Borromean windows of AABC and its parts, in Yukawa wells

Particles move in the three-dimensional continuum at zero total momentum, with H = Σkᵢpᵢ² + gΣxᵢⱼ v(rᵢⱼ), p = −i∇ and v(r) = −exp(−r)/r. Here k = ħ²/2m is 1/3 for A, 1/3 for B and 1 for C, and x is 0.8 for AA, 1 for AB, 1.7 for AC and 0 for BC. Like particles are bosons. For AAB, AAC, ABC and AABC, numbered as written, bound the critical g above which H has negative spectrum. Which can be bound while none of their parts is?

Bounds are rounded outwards (lower ones down, upper ones up), which can only narrow a proved window. The table's ratios come from the printed bounds, and are also rounded outwards.

Counting nodes at zero energy shows that p² + gv first binds at g₀ ∈ [1.6798, 1.6799]. So a pair binds at g₀(kᵢ + kⱼ)/x, which is in [1.399, 1.400] for AA, [1.119, 1.120] for AB and [1.317, 1.318] for AC.
If the kinetic energy T is at least Σaᵢⱼpᵢⱼ², with each pᵢⱼ conjugate to rᵢⱼ, then H ≥ 0 for g ≤ g₀ min(a/x). The naive shares (kᵢ + kⱼ)/(number of bodies − 1) drop each pair's overall motion, and Hall and Post's (kᵢ + kⱼ)(mᵢ + mⱼ)/Σm do not. Better still, take a simplex with squared edges Dᵢⱼ, put (Dⱼₗ − Dᵢₗ)/2Dᵢⱼ of each spectator's pₗ into pᵢⱼ, match T whenever pᵢ = −pⱼ and the rest vanish, and tune D until a is nearly proportional to x or, where that would collapse the simplex, until one D is 30 times another. Shares and their equations are exact rationals, used unrounded, and decimals of a/x are rounded down. In the other direction, a trial state has negative energy above g = ⟨T⟩/⟨−Σxv⟩.

AAB. For AA and AB, the naive a/x = (5/12, 1/3) gives 0.559, and Hall and Post's (5/9, 4/9) gives 0.746. Edges D₁₂ = 23 and D₁₃ = 21 give p₁₂ = (p₁ − p₂)/2 and p₁₃ = (p₁ − p₃)/2 − (1/21)p₂. Matching needs
a₁₂ + 0.5998 a₁₃ ≈ 0.6667
(1/4) a₁₂ + 1.2046 a₁₃ ≈ 0.6667
so T ≈ 0.3823 p₁₂² + 0.4741 (p₁₃² + p₂₃²). Now a/x ≥ (0.4779, 0.4740), and nothing binds up to 0.796. A Gaussian with ⟨r²⟩ ≈ (4.32, 3.95) has ⟨T⟩ ≤ 0.7390 and ⟨Σxv⟩ ≤ −0.5738, so its energy is negative from g = 1.288.

AAC. For AA and AC, the naive a/x = (5/12, 0.3921) gives 0.658, and Hall and Post's (5/7, 0.4481) gives 0.752. Edges D₁₂ = 9 and D₁₃ = 12 give p₁₂ = (p₁ − p₂)/2 and p₁₃ = (p₁ − p₃)/2 + (1/8)p₂. Matching needs
a₁₂ + (9/32) a₁₃ = 2/3
(1/4) a₁₂ + (89/64) a₁₃ = 4/3
so T = (212/507) p₁₂² + (448/507) (p₁₃² + p₂₃²). Now a/x ≥ (0.5226, 0.5197), and nothing binds up to 0.872. A Gaussian with ⟨r²⟩ ≈ (3.31, 4.30) has ⟨T⟩ ≤ 1.210 and ⟨Σxv⟩ ≤ −0.8562, so its energy is negative from g = 1.414.

ABC. For AB and AC, the naive a/x = (1/3, 0.3921) gives 0.559, and Hall and Post's (4/7, 0.4481) gives 0.752. Edges D₁₂ = 18, D₁₃ = 539 and D₂₃ = 540 give p₁₂ = (p₁ − p₂)/2 + (1/36)p₃, p₁₃ = (p₁ − p₃)/2 + (261/539)p₂ and p₂₃ = (p₂ − p₃)/2 + (521/1080)p₁. Matching needs
a₁₂ + 0.00025 a₁₃ + 0.00031 a₂₃ ≈ 0.6667
0.2230 a₁₂ + a₁₃ + 0.9651 a₂₃ ≈ 1.333
0.2785 a₁₂ + 0.9687 a₁₃ + a₂₃ ≈ 1.333
so T ≈ 0.6664 p₁₂² + 1.184 p₁₃² + 0.0007861 p₂₃². Now a/x ≥ (0.6663, 0.6964), and nothing binds up to 1.119. A Gaussian with ⟨r²⟩ ≈ (2.74, 7.43, 8.54) has ⟨T⟩ ≤ 0.9213 and ⟨Σxv⟩ ≤ −0.4835, so its energy is negative from g = 1.906.

AABC. For AA, AB and AC, the naive a/x = (5/18, 2/9, 0.2614) gives 0.373, and Hall and Post's (1/2, 2/5, 0.3137) gives 0.526. Edges D₁₂ = 62, D₁₃ = 62, D₁₄ = 126 and D₃₄ = 141 give p₁₂ = (p₁ − p₂)/2, p₁₃ = (p₁ − p₃)/2 + (15/124)p₄, p₁₄ = (p₁ − p₄)/2 + (16/63)p₂ + (79/252)p₃ and p₃₄ = (p₃ − p₄)/2 + (32/141)(p₁ + p₂). Matching needs
a₁₂ + (1/2) a₁₃ + 0.1211 a₁₄ ≈ 0.6667
(1/4) a₁₂ + (5/4) a₁₃ + 0.0383 a₁₄ + 0.0746 a₃₄ ≈ 0.6667
(1/4) a₁₂ + 0.1583 a₁₃ + 1.5685 a₁₄ + 0.5285 a₃₄ ≈ 1.333
0.7712 a₁₃ + 1.3235 a₁₄ + a₃₄ ≈ 1.333
so T ≈ 0.3570 p₁₂² + 0.4386 (p₁₃² + p₂₃²) + 0.7466 (p₁₄² + p₂₄²) + 0.006917 p₃₄². Now a/x ≥ (0.4462, 0.4386, 0.4391), and nothing binds up to 0.736. A Gaussian with ⟨r²⟩ ≈ (3.15, 3.27, 5.50, 6.44) has ⟨T⟩ ≤ 1.475 and ⟨Σxv⟩ ≤ −1.224, so its energy is negative from g = 1.206.

Sums of correlated Gaussians (their number and time in brackets) give upper bounds. A cluster also has negative spectrum once any part of it does, which gives the better upper bound 1.120 for ABC (from AB). The last column is the critical g relative to the g at which one of the cluster's pairs first binds, so it is at most 1.
cluster | critical g ≥ | ≤, small basis | ≤, large basis | ratio
AAB | 0.796 | 0.981 (8, 0.1 s) | 0.966 (32, 0.9 s) | [0.710, 0.864]
AAC | 0.872 | 1.080 (8, 0.1 s) | 1.065 (32, 1 s) | [0.661, 0.809]
ABC | 1.119 | 1.138 (8, 0.09 s) | 1.127 (32, 0.7 s) | [0.999, 1.000]
AABC | 0.736 | 0.958 (10, 0.2 s) | 0.934 (48, 4.4 s) | [0.657, 0.835]
AAB is bound with no bound part for 0.966 < g ≤ 1.119. AAC is bound with no bound part for 1.065 < g ≤ 1.317. For ABC no window below the pair's 1.119 is proved. AABC has negative spectrum before any pair does, but AAB is only excluded up to 0.796, so which of them binds first is undecided.